Boundary terms in a cluster bound for the ionic Hubbard model on the sawtooth chain at n = 1

Spin-½ electrons move on an infinite one-dimensional lattice with sites A and B in each cell. Each cell's bonds, with the far end's cell offset in brackets, are of two types:
  α (base): A–A(1), with t = 1
  β (teeth): A–B, B–A(1), with t = 1.4
Coordination numbers are 4 for A, and 2 for B.

  H = −Σ_bonds t T_ij + Σ_sites [U d_i + ε n_i],

with T_ij = Σ_σ (c†_iσ c_jσ + h.c.), n_i = n_i↑ + n_i↓ and d_i = n_i↑ n_i↓. Here U = 6; ε = −1 on A; ε = 1 on B. There is n = 1 electron per site, and e is the ground-state energy per site.

Take the cluster A0 B0 A1 B1 A2 B2, with sites numbered 1 to 6 in that order. Sites are named by position, so B1 is site B of cell 1. Which equalities between the means of equivalent operators raise its lower bound on e most, once the weights of H's own terms are optimized?

Bounds are rounded outwards (lower ones down, upper ones up). Gaps and percentages come from the printed numbers.

Averaging a ground state over the lattice's symmetries keeps its energy and gives equivalent terms equal means. So if a cluster operator h has the same total coefficient, for each type of term, as one cell of H − μ Σ n_i, then 2e − 2μ = ⟨h⟩, which is at least the lowest level λ of h over all sectors of particle number and Sᶻ. Each bound has its own best μ, and a cluster's means refer to a mixture of the lowest states of h with the right density. The cluster has the bonds α 13 35, β 12 23 34 45 56. Equal weights give
  h = −0.5(T_13 + T_35) − 0.56(T_12 + T_23 + T_34 + T_45 + T_56) + 2(d_1 + d_2 + d_3 + d_4 + d_5 + d_6) − (1/3)(n_1 + n_3 + n_5) + (1/3)(n_2 + n_4 + n_6) − μ[(1/3)(n_1 + n_2 + n_3 + n_4 + n_5 + n_6)],
and e ≥ −1.06839 at μ ≈ 2.95. The largest sector has 400 states. Some of the means that should agree are (uncertified)
  d_1 0.140, d_3 0.184, d_5 0.208;
  n_1 1.065, n_3 1.090, n_5 1.147;
  d_2 0.050, d_4 0.076, d_6 0.084;
  n_2 0.812, n_4 0.903, n_6 0.982;
  T_12 1.428, T_23 0.674, T_34 1.330, T_45 0.606, T_56 1.410.
The optimized weights, at μ = 4.03, round to
  h = −0.45 T_13 − 0.55 T_35 − 0.38 T_12 − 0.67 T_23 − 0.86 T_34 − 0.73 T_45 − 0.16 T_56 + 0.54 d_1 + 3.62 d_3 + 1.84 d_5 + 2.35 d_2 + 3.71 d_4 − 0.06 d_6 − 0.59 n_1 − 2.93 n_3 − 1.51 n_5 − 1.28 n_2 − 1.81 n_4 + 0.06 n_6.
With 0, 1, 2, … electrons the lowest levels are about 0.00, −3.89, −6.86, −8.42, −9.66, −9.915, −9.920, −9.907, −9.79, −9.24, −8.26, −6.61, −4.12. The proved minimum gives e ≥ [−9.92019 + 4.03 × 2]/2 ≥ −0.93010. A separate certificate, not shown, has less rounded coefficients, and its own minimum over all particle numbers gives −0.93005.

Upper bounds come from trial states. Uncorrelated sites, filled at random so as to minimize just the on-site terms, have energy 0. A Hartree–Fock state (local spins up to 0.37, hardly any net spin) gives e ≤ −0.71432. Matrix-product states of bond dimension 16, 40 and 100 give e ≤ −0.87232, −0.87368 and −0.87387. A gap is the distance from a lower bound to −0.87387, relative to the energy 0.87387 gained over the uncorrelated sites.

If operators F and G are equivalent in the lattice, a multiple of F − G may be added to h, and the best one forces ⟨F⟩ = ⟨G⟩. We write S_i for the spin at i, X_ij = Σ_σ (c†_iσ c_jσ + h.c.) n_i,−σ, Y_ij = Σ_σ (c†_iσ c_jσ + h.c.)(n_i,−σ − n_j,−σ)², S_ij = ½ c†_i σ c_j + h.c. (σ being the Pauli matrices) and R_kij = c†_k↑ c†_k↓ (c_i↓ c_j↑ + c_j↓ c_i↑) + h.c. For the five types of operator whose means disagree most, among simple ones on up to three orbitals, imposing just the most violated relation gives
  n_5 T_36 − n_3 T_14, with mean 0.179: e ≥ −0.92696;
  n_4 T_36 − n_2 T_14, with mean 0.160: e ≥ −0.92656;
  T_36 − T_14, with mean 0.152: e ≥ −0.92684;
  X_36 − X_52, with mean 0.129: e ≥ −0.92722;
  n_1 T_24 − n_3 T_46, with mean 0.123: e ≥ −0.92681.
Each step below makes such trials and keeps the best, reoptimizing all coefficients. An arrow is a translation, and ~ another symmetry.
step | F | G | their sites | ⟨F⟩, ⟨G⟩ before | both after | lower bound | its rise as a share of the starting gap
1 | n_4 T_36 | n_2 T_14 | B1 A1 B2 → B0 A0 B1 | −0.250, −0.410 | −0.347 | −0.92656 | 6.2%
2 | X_41 | X_63 | B1 A0 → B2 A1 | −0.174, −0.219 | −0.197 | −0.92541 | 2.0%
3 | n_4 S_3·S_6 | n_2 S_1·S_4 | B1 A1 B2 → B0 A0 B1 | −0.093, −0.120 | −0.108 | −0.92481 | 1.1%
4 | T_36 | T_14 | A1 B2 → A0 B1 | −0.445, −0.460 | −0.453 | −0.92455 | 0.5%
5 | R_536 | R_314 | A2 A1 B2 → A1 A0 B1 | 0.071, 0.057 | 0.061 | −0.92428 | 0.5%
6 | S_1·S_23 | S_3·S_12 | A0 B0 A1 ~ A1 A0 B0 | −0.070, −0.082 | −0.076 | −0.92412 | 0.3%
7 | X_43 | X_45 | B1 A1 ~ B1 A2 | 0.402, 0.391 | 0.397 | −0.92401 | 0.2%
8 | X_46 | X_64 | B1 B2 ~ B2 B1 | −0.048, −0.057 | −0.052 | −0.92394 | 0.1%
9 | n_4 T_12 | n_6 T_34 | B1 A0 B0 → B2 A1 B1 | 0.905, 0.896 | 0.901 | −0.92387 | 0.1%
10 | n_6 T_45 | n_2 T_34 | B2 B1 A2 ~ B0 A1 B1 | 0.965, 0.957 | 0.959 | −0.92381 | 0.1%
11 | Y_12 | Y_56 | A0 B0 → A2 B2 | 0.838, 0.831 | 0.836 | −0.92374 | 0.1%
12 | S_3·S_26 | S_5·S_26 | A1 B0 B2 ~ A2 B0 B2 | 0.188, 0.178 | 0.184 | −0.92369 | 0.1%

At step 3 the largest mismatch, 0.031 between n_5 T_36 and n_3 T_25, would have gained 0.00018, against 0.00060 for the one kept.

Optimizing the weights of H's terms imposes 13 relations and gives −0.93005. Whole families, with P_ij = c†_i↑ c†_i↓ c_j↓ c_j↑ + h.c., add to that:
family | more relations | lower bound | share of that gap closed
+ S_k·S_ij | 28 | −0.92435 | 10%
+ n_k T_ij | 28 | −0.92491 | 9.1%
+ d_k T_ij | 28 | −0.92510 | 8.8%
+ R_kij | 28 | −0.92532 | 8.4%
+ X_ij | 20 | −0.92551 | 8.1%
+ n_k S_i·S_j | 28 | −0.92589 | 7.4%
+ T_ij | 3 | −0.92596 | 7.3%
+ Y_ij | 8 | −0.92655 | 6.2%
+ n_i d_j | 20 | −0.92689 | 5.6%
+ d_k S_i·S_j | 28 | −0.92728 | 4.9%
+ n_i n_j | 8 | −0.92741 | 4.7%
+ n_k n_i n_j | 8 | −0.92765 | 4.3%
+ S_i·S_j | 8 | −0.92793 | 3.8%
+ P_ij | 8 | −0.92838 | 3.0%
+ d_i d_j | 8 | −0.92971 | 0.6%
+ the families on up to two orbitals together | 83 | −0.92334 | 12%
The first eight families' largest mismatches at the optimized weights are S_5·S_26 0.218 against S_3·S_26 0.157; n_5 T_36 −0.445 against n_3 T_14 −0.624; d_1 T_24 0.013 against d_3 T_46 −0.034; R_346 −0.061 against R_124 −0.097; X_36 −0.134 against X_52 −0.263; n_5 S_3·S_6 −0.139 against n_3 S_2·S_5 −0.182; T_36 −0.345 against T_14 −0.497; Y_36 −0.179 against Y_14 −0.294.
The last row took 39 s from a warm start, and the twelve chosen relations reach 95% of its gain over their starting point.

The gap 0.04947 of the best bound splits among the terms of H by the difference of their uncertified means:
term | coefficient per site | mean in the bound | in the best trial state | part of the gap
d_i on A | 3 | 0.1771 | 0.1724 | −0.0141
n_i on A | −0.5 | 1.1038 | 1.1042 | −0.0002
d_i on B | 3 | 0.0678 | 0.0611 | −0.0201
n_i on B | 0.5 | 0.8962 | 0.8958 | −0.0002
T_ij on α bonds | −0.5 | 0.2441 | 0.2634 | −0.0097
T_ij on β bonds | −1.4 | 1.0231 | 0.9560 | 0.0939
These approximate parts add up to 0.0496.

Result: −0.92334 ≤ e ≤ −0.87387, a gap of 5.7%. The lower bound comes from adding the families on up to two orbitals together, by a separate certificate that is not shown. The best mean-field energy found, −0.71432, is too high by 0.15955 to 0.20902.